Two bosons and an impurity in a one-dimensional trap

Two identical bosons A of mass 1 and an atom B of mass 2 move on a continuous line, each in a harmonic trap with ħ = ω = 1. Pairs repel by gδ(x − x′), with g(AA) = 3 and g(AB) = 10. E is the lowest level of even parity of the internal motion, without the centre of mass's ½.

Bounds are rounded outwards (lower ones down, upper ones up). Gaps come from the printed numbers.

In mass-scaled coordinates this is a plane oscillator, where a pair of reduced mass μ makes a δ line of strength γ = g√μ: 3√(1/2) = 2.1213 for AA and 10√(2/3) = 8.1650 for AB. Each ordering fills a wedge of angle φ, with cos²φ = (1/2) × (2/3)/1² = 1/3 (54.736°) for AAB and cos²φ = (2/3) × (2/3)/2² = 1/9 (70.529°) for ABA. Free levels are 1, 3, 3, 5, 5, 5, 7, 7, …, and hard cores on all three pairs give 1 + 180°/70.529° in ABA, so 1 ≤ E ≤ 3.553.

In the free state with (0, 0) quanta along and across AA, √π V = 2.1213 + 2 × 8.1650 ≈ 18.451, so first order estimates 1 + 18.451/√π = 11.410, beyond even the hard-core value.

Weinstein weakens each line by letting it act on only n Hermite modes. With G their free resolvent, each negative eigenvalue of 1/γ + G(ε) is a level lifted above ε. Take ε = 2.39 and the mode exp(−x²/2), which leaves 1.89 for the motion across. On one line G = Γ(−0.695)/2Γ(−0.195) = 0.3560. Between lines √π G = Σⱼ C(2j, j) 4⁻ʲ cos²ʲφ/(2j + 1 − ε):
AA and AB: −1/1.39 + (1/6)/0.61 + (1/24)/2.61 + (5/432)/4.61 + (35/10368)/6.61 + …, so the whole series gives G = −0.2409
AB and the other AB: −1/1.39 + (1/18)/0.61 + (1/216)/2.61 + (5/11664)/4.61 + 4.17×10⁻⁵/6.61 + …, so G = −0.3535.
On AA and the normalized sum of the AB modes (whose coupling to AA gains √2), 1/γ + G = [[0.4714 + 0.3560, −0.3407], [−0.3407, 0.1225 + 0.3560 − 0.3535]], with eigenvalues −0.013 and 0.966. Of one free level under 2.39, none can stay, so E ≥ 2.39. At 2.44, [[0.885, −0.301], [−0.301, 0.202]] lifts zero of one, too few.

Rayleigh–Ritz with polynomials in each wedge's polar coordinates gives upper bounds. Gaps are relative to the shift from 1, about 2.26.
n | trial functions | lower | upper | gap | time
1 | hard cores | 2.39 | 3.56 | 52% | 70 ms
2 | 15 | 3.217 | 3.268 | 2.3% | 80 ms
4 | 45 | 3.2569 | 3.2611 | 0.19% | 90 ms
8 | 91 | 3.26023 | 3.26104 | 0.036% | 0.12 s
16 | 191 | 3.26083 | 3.26104 | 0.0093% | 0.20 s
32 | 305 | 3.260975 | 3.261031 | 0.0025% | 0.49 s
So 3.260975 ≤ E ≤ 3.261031. Eight modes give 2.519 without AA (whose trial ⟨V⟩ is 0.178) and 1.599 without AB (whose trial ⟨V⟩ is 0.268).

The same methods enclose the other low levels of this symmetry.
level | free | bounds (lower at n = 8) | all cores hard
second | 3 | [3.549074, 3.549123] | 1 + 180°/54.736° ≈ 4.289 in AAB
third | 3 | [5.1662, 5.1697] | 3 + 180°/70.529° ≈ 5.552 in ABA
fourth | 5 | [5.505766, 5.505831] | 3 + 180°/54.736° ≈ 6.289 in AAB
fifth | 5 | [6.508755, 6.508770] | 5 + 180°/70.529° ≈ 7.552 in ABA
sixth | 5 | [7.0830, 7.0920] | 1 + 360°/54.736° ≈ 7.577 in AAB

Scaling all couplings:
g(AA), g(AB) | lower at n = 16 | upper
0.3, 1 | 1.77338 | 1.77353
1.5, 5 | 2.85538 | 2.85579
6, 20 | 3.444535 | 3.444589
30, 100 | 3.533063 | 3.533078